Four spin-½ fermions in a lattice of four wells, in one dimension

Four spin-½ fermions (ħ = m = 1) move in the continuum between hard walls at x = ±4, in the potential v(x) = cos(πx). They have the Rydberg-dressed repulsion w(r) = 1/[1 + r⁶]. E is the lowest singlet, and E′ the lowest triplet.

Bounds, including those on one-particle levels, are rounded outwards (lower ones down, upper ones up). Gaps come from the printed numbers.

The lowest one-particle levels are:
orbital | free wavenumber | energy to first order in v | certified at least
1 | (1/8)π | 0.077 + 0 | −0.029
2 | (1/4)π | 0.308 + 0 | 0.178
3 | (3/8)π | 0.694 + 0 | 0.489
4 | (1/2)π | 1.234 − 0.500 | 0.709
Dropping w gives E ≥ −2 × 0.029 + 2 × 0.178 = 0.298.

A preliminary trial state gives E ≤ 1.24. Bazley's inequality w ≥ P[P(w + c)⁻¹P]⁻¹P − c holds for any projection P and shift c > 0. If P keeps the orbital products with energy under the cutoff 1.24 + 6c, all others stay at or above 1.24, and a finite matrix gives the bound. Projected singly, the pairs in the orbitals (1,1,2,2), even or odd under exchange, would trade means for harmonic means:
pair | number | ⟨w⟩ | 1/⟨1/(w + 0.05)⟩ − 0.05
(1,1) even | 1 | 0.375 | 0.059
(1,2) odd | 3 | 0.261 − 0.221 ≈ 0.040 | 0.009
(1,2) even | 1 | 0.261 + 0.221 ≈ 0.482 | 0.096
(2,2) even | 1 | 0.285 | 0.033
First order is about 0.298 + 0.375 + 3 × 0.040 + 0.482 + 0.285 ≈ 1.560. The cutoff 1.54 keeps twelve singlets and gives 0.862. The best trial state's main configurations in the first eight orbitals have these uncertified weights.
orbitals | energy | in that matrix's lowest state | in the best trial state
(1,1,2,2) | −2 × 0.029 + 2 × 0.178 = 0.298 | 0.8082 | 0.6983
(1,1,3,3) | −2 × 0.029 + 2 × 0.489 = 0.920 | 0.0871 | 0.0789
(1,2,2,3) | −0.029 + 2 × 0.178 + 0.489 = 0.816 | 0.0249 | 0.0671
(1,2,3,4) | −0.029 + 0.178 + 0.489 + 0.709 = 1.347 | 0.0530 | 0.0555
(1,1,2,4) | −2 × 0.029 + 0.178 + 0.709 = 0.829 | 0.0201 | 0.0478
(2,2,4,4) | 2 × 0.178 + 2 × 0.709 = 1.774 | left out | 0.0173
(1,3,4,4) | −0.029 + 0.489 + 2 × 0.709 = 1.878 | left out | 0.0083
all others | – | 0.0067 | 0.0268

Rayleigh–Ritz gives upper bounds, and gaps are relative to w's effect, 0.937.
c | cutoff | states | lower | upper | gap | time
0.05 | 1.54 | 12 | 0.86 | 1.33 | 50% | 30 ms
0.3 | 3.04 | 31 | 1.14 | 1.26 | 13% | 30 ms
0.7 | 5.44 | 96 | 1.213 | 1.239 | 2.8% | 40 ms
1.5 | 10.24 | 348 | 1.2301 | 1.2356 | 0.59% | 0.10 s
3 | 19.24 | 1298 | 1.2337 | 1.2351 | 0.15% | 0.91 s
So 1.2337 ≤ E ≤ 1.2351. The trial state has ⟨Σw⟩ ≈ 0.673 and largest natural occupations 1.844, 1.723, 0.278, 0.149.

The same method encloses the other states.
state | bound without w | main orbitals and weight | lower | upper | minus E
lowest triplet | 0.609 | (1,1,2,3), 76% | 1.3638 | 1.3668 | [0.1287, 0.1331]
lowest quintet | 1.347 | (1,2,3,4), 99% | 1.69543 | 1.69569 | [0.46033, 0.46199]
The ratio of the quintet's excitation energy to the triplet's lies in [3.45, 3.59].

Other repulsions give:
w | E | E′ − E
0.1/[1 + r⁶] | [0.42160, 0.42166] | [0.28445, 0.28456]
0.25/[1 + r⁶] | [0.59141, 0.59173] | [0.24873, 0.24931]
0.5/[1 + r⁶] | [0.8402, 0.8414] | [0.19888, 0.20100]
1.5/[1 + r⁶] | [1.5240, 1.5309] | [0.0805, 0.0974]